Two-electron density-matrix bounds for triplet bromocarbene (HCBr) with C–Br at 2.2 Å, (10e, 8o)

The model geometry, chosen for the triplet, is Cs, with these bond lengths in Å: C–Br 1.81; C–H 1.09. Angle: H–C–Br 128°. From there C–Br is set to 2.2 Å, the pieces moving rigidly. H is the Coulomb Hamiltonian of 10 electrons in the 8 natural orbitals of a ³A″ CASSCF/def2-SVP solution, with 16 inner orbitals (12 a′, 4 a″) kept full. This finite model is defined by its integrals in double precision, and its lower bounds say nothing about the continuum.

Orbitals (Cs labels; main atomic weights):
1 (a″): Br 4pπ
2 (a′): Br 4p
3 (a′): σ(C–H); H 1s 40%, C 2s 39%
4 (a′): σ(C–Br); Br 4p 56%, C 2p 30%
5 (a′): on C; C 2p 66%, C 2s 24%
6 (a″): C 2pπ
7 (a′): σ*(C–Br); C 2p 49%, Br 4p 38%
8 (a′): σ*(C–H); H 1s 54%, C 2p 31%

The determinant Φ with occupations |22221100⟩ and unpaired spins up lies at −2610.3727 hartree. E is H's lowest triplet eigenvalue, in millihartree (mEh) from there, and −E will be called the correlation energy. How closely does each positivity condition bound E, and what does it forbid?

Energy bounds are rounded outwards (lower ones down, upper ones up). The gaps and percentages that follow come from the printed numbers, and are rounded down where marked ≥.

⟨H⟩ is linear in the one- and two-electron density matrices (the moments), so its minimum under conditions that every state obeys is a lower bound, here certified in interval arithmetic. The minimizing moments are called the optimum. With annihilators a, occupations n = a†a and their total N, ⟨B†B⟩ ≥ 0 for any linear combination B of monomials aa (D), a†a† (Q) or a†a (G). For aaa (T1) or a†aa (T2), the three-electron terms cancel in ⟨B†B + BB†⟩ ≥ 0. With S_z = S = 1, the sum rules are ⟨X(N↑ − 6)⟩ = ⟨X(N↓ − 4)⟩ = ⟨XS₊⟩ = 0 for X = 1 or a†a. They fix 15 ↑↑, 24 ↑↓ and 6 ↓↓ electron pairs, and 1, 8 and 6 hole pairs. The 1,596 distinct moments fill blocks of these sizes.
operators | A′ | A″
D, Q, ΔS_z = 0 | 40 | 24
D, Q, ΔS_z = ±1 | 16 | 12
G, ΔS_z = 0 | 80 | 48
G, ΔS_z = ±1 | 40 | 24
T1, ΔS_z = ±1/2 | 120 | 104
T1, ΔS_z = ±3/2 | 26 | 30
T2, ΔS_z = ±1/2 | 408 | 328
T2, ΔS_z = ±3/2 | 120 | 104

H couples Φ by V = 127 mEh to a function with occupations |22201120⟩ that lies Δ = 768 above it, so those two alone reach about Δ/2 − √(V² + Δ²/4) = −20. Full CI (768 ³A″ functions) gives a state Ψ with the leading weights |22221100⟩ 0.935, |22201120⟩ 0.024, |22211110⟩ 0.0080, |22021102⟩ 0.0051, |22202110⟩ 0.0049, |22210120⟩ 0.0032 and occupations 1.996, 1.993, 1.978, 1.919, 1.004, 1.003, 0.084, 0.021. Ψ proves E ≤ −57.2139 and is numerically exact, so a lower bound's gap to that is its own slack. Among cheaper upper bounds, CISD (161 functions) gives −54.7, CISDT (453 functions) gives −56.36 and CISDTQ (699 functions) gives −57.193, with excitations counted by orbital occupations.

In the ladder, Pauli caps each spin orbital at one electron. An eigenvalue is the least value of a condition's mean square over B with coefficients of norm 1, and the last column has those below −10⁻⁵ of the next two conditions, at each optimum.
conditions | E ≥ | gap | gap over −E | seconds | eigenvalues
D | −6740 | 6682.7861 | 11680% | 1.3 | Q −4.0, G −21
D+Pauli | −5065 | 5007.7861 | 8753% | 1.2 | Q −1.0, G −7.4
DQ | −222.6 | 165.3861 | 289% | 1.4 | G −0.79, T1 −0.24
DG | −70.18 | 12.9661 | 23% | 1.8 | Q −0.038, T1 −0.032
DQG | −63.49 | 6.2761 | 11% | 2.0 | T1 −0.0067, T2 −0.012
DQG+T1 | −59.061 | 1.8471 | 3.2% | 3.4 | T2 −0.0027
DQG+T2 | −57.3184 | 0.1045 | 0.18% | 23 | T1 −0.00002
DQG+T1+T2 | −57.3168 | 0.1029 | 0.18% | 25 | –

D alone lets orbital 3 [σ(C–H)] hold 4.73 electrons, and Pauli closes 25% of the D gap.

The D+Pauli optimum violates Q, for example on orbitals 1 [Br 4pπ] and 2 [Br 4p]. For B = a†₁↑a†₂↑, B†B = (1−n₁↑)(1−n₂↑) = 1 − n₁↑ − n₂↑ + n₁↑n₂↑ has the rounded mean 0.000 in Ψ, but −1.000 in that optimum. In all, Q closes 97% of the D+Pauli gap. Imposing this inequality alone gives E ≥ −4958, or 2.2% of the gain from Q. All of Q on these 2 orbitals gives E ≥ −4604, or 9.5% of that gain.

The DQ optimum violates G, for example on orbitals 7 [σ*(C–Br)] and 8 [σ*(C–H)]. For B = a†₇↑a₈↓, B†B = (1−n₇↑)n₈↓ = n₈↓ − n₇↑n₈↓ has the mean 0.007 in Ψ, but −0.056 in that optimum. In all, G closes 96% of the DQ gap. Imposing this inequality alone gives E ≥ −221.7, or 0.6% of the gain from G. All of G on these 2 orbitals gives E ≥ −219.9, or 1.7% of that gain.

The DG optimum violates Q, for example on orbitals 4 [σ(C–Br)] and 7 [σ*(C–Br)]. For B = a†₄↑a†₇↑, B†B = (1−n₄↑)(1−n₇↑) = 1 − n₄↑ − n₇↑ + n₄↑n₇↑ has the mean 0.001 in Ψ, but −0.010 in that optimum. In all, Q closes 52% of the DG gap. Imposing this inequality alone gives E ≥ −69.26, or 14% of the gain from Q. All of Q on these 2 orbitals gives E ≥ −69.12, or 16% of that gain.

The DQG optimum violates T1, for example on orbitals 3 [σ(C–H)], 4 [σ(C–Br)], 5 [on C], 7 [σ*(C–Br)] and 8 [σ*(C–H)]. Take B₁ = a₈↑a₇↑a₅↓, B₂ = a₈↑a₄↓a₄↑ and B₃ = a₈↑a₃↓a₃↑ (braces are anticommutators).
rounded mean of | Ψ | DQG
{B₁†, B₁} = n₅↓n₇↑n₈↑ + (1−n₅↓)(1−n₇↑)(1−n₈↑) = 1 − n₅↓ − n₇↑ − n₈↑ + n₅↓n₇↑ + n₅↓n₈↑ + n₇↑n₈↑ | 0.9380 | 0.9388
{B₂†, B₂} = n₄↑n₄↓n₈↑ + (1−n₄↑)(1−n₄↓)(1−n₈↑) | 0.0386 | 0.0330
{B₃†, B₃} = n₃↑n₃↓n₈↑ + (1−n₃↑)(1−n₃↓)(1−n₈↑) | 0.0016 | 0.0008
{B₁†, B₂} = [n₈↑ + (1−n₈↑)]a†₅↓a†₇↑a₄↓a₄↑ = a†₅↓a†₇↑a₄↓a₄↑ | −0.0683 | −0.0714
{B₁†, B₃} = [n₈↑ + (1−n₈↑)]a†₅↓a†₇↑a₃↓a₃↑ = a†₅↓a†₇↑a₃↓a₃↑ | 0.0094 | 0.0317
{B₂†, B₃} = [n₈↑ + (1−n₈↑)]a†₄↑a†₄↓a₃↓a₃↑ = a†₄↑a†₄↓a₃↓a₃↑ | 0.0029 | 0.0038
For B = B₁ + 3B₂ − 13B₃, the last column gives ⟨B†B + BB†⟩ = 0.9388 + 9×0.0330 + 169×0.0008 − 6×0.0714 − 26×0.0317 − 78×0.0038 = −0.1780, against 0.6754 in Ψ. In all, T1 closes 71% of the DQG gap. Imposing this 3×3 block alone gives E ≥ −63.34, or 3.4% of the gain from T1. All of T1 on these 5 orbitals gives E ≥ −60.92, or 58% of that gain.

The DQG optimum violates T2, for example on orbitals 3 [σ(C–H)], 4 [σ(C–Br)], 7 [σ*(C–Br)] and 8 [σ*(C–H)]. Take B₁ = a†₈↓a₇↓a₃↑ and B₂ = a†₃↓a₄↓a₃↑.
rounded mean of | Ψ | DQG
{B₁†, B₁} = n₃↑n₇↓(1−n₈↓) + (1−n₃↑)(1−n₇↓)n₈↓ = n₈↓ + n₃↑n₇↓ − n₃↑n₈↓ − n₇↓n₈↓ | 0.0392 | 0.0398
{B₂†, B₂} = n₃↑(1−n₃↓)n₄↓ + (1−n₃↑)n₃↓(1−n₄↓) | 0.0061 | 0.0001
{B₁†, B₂} = [n₃↑ + (1−n₃↑)]a†₃↓a†₇↓a₈↓a₄↓ = a†₃↓a†₇↓a₈↓a₄↓ | −0.0062 | −0.0080
In the last column the cross term's size exceeds the Cauchy–Schwarz limit √(0.0398×0.0001) = 0.0020. For B = B₁ + 4B₂, ⟨B†B + BB†⟩ = 0.0398 + 16×0.0001 − 8×0.0080 = −0.0226, against 0.0872 in Ψ. In all, T2 closes 98% of the DQG gap. Imposing this 2×2 block alone gives E ≥ −63.47, or 0.3% of the gain from T2. All of T2 on these 4 orbitals gives E ≥ −62.52, or 16% of that gain.

T2 closes 94% of the DQG+T1 gap. Its eigenvalue −0.0027 at that optimum belongs to B = 0.36 n₄↓a₇↓ − 0.24 n₃↓a₇↓ − 0.22 a†₆↑a₆↓a₄↑ − 0.21 n₆↓a₇↓ − 0.21 a†₄↑a₇↑a₄↓ + …

The optima's moments, here and above, are uncertified. In this selection, n with no arrow counts both spins, and S is an orbital's spin.
rounded mean of | Ψ | DQG+T1+T2 | DQG+T1 | DQG | DQ
n₁ | 1.996 | 1.996 | 1.993 | 1.992 | 1.676
n₂ | 1.993 | 1.993 | 1.990 | 1.988 | 1.718
n₃ | 1.978 | 1.978 | 1.977 | 1.975 | 1.856
n₄ | 1.919 | 1.919 | 1.918 | 1.917 | 1.805
n₅ | 1.004 | 1.004 | 1.006 | 1.006 | 1.206
n₆ | 1.003 | 1.004 | 1.003 | 1.003 | 1.116
n₇ | 0.084 | 0.085 | 0.090 | 0.095 | 0.469
n₈ | 0.021 | 0.021 | 0.022 | 0.025 | 0.155
a†₇↑a†₇↓a₄↓a₄↑ | −0.151 | −0.151 | −0.152 | −0.150 | −0.186
a†₈↑a†₈↓a₃↓a₃↑ | −0.073 | −0.073 | −0.075 | −0.079 | −0.145
a†₇↑a†₇↓a₃↓a₃↑ | −0.021 | −0.021 | −0.024 | −0.037 | −0.061
S₅·S₆ | 0.241 | 0.241 | 0.240 | 0.237 | 0.123

So −57.3168 ≤ E ≤ −57.2139. CISD provably holds at least 54.7/63.49 ≥ 86.1% of the correlation energy by DQG, and 54.7/57.3168 ≥ 95.4% by DQG+T1+T2.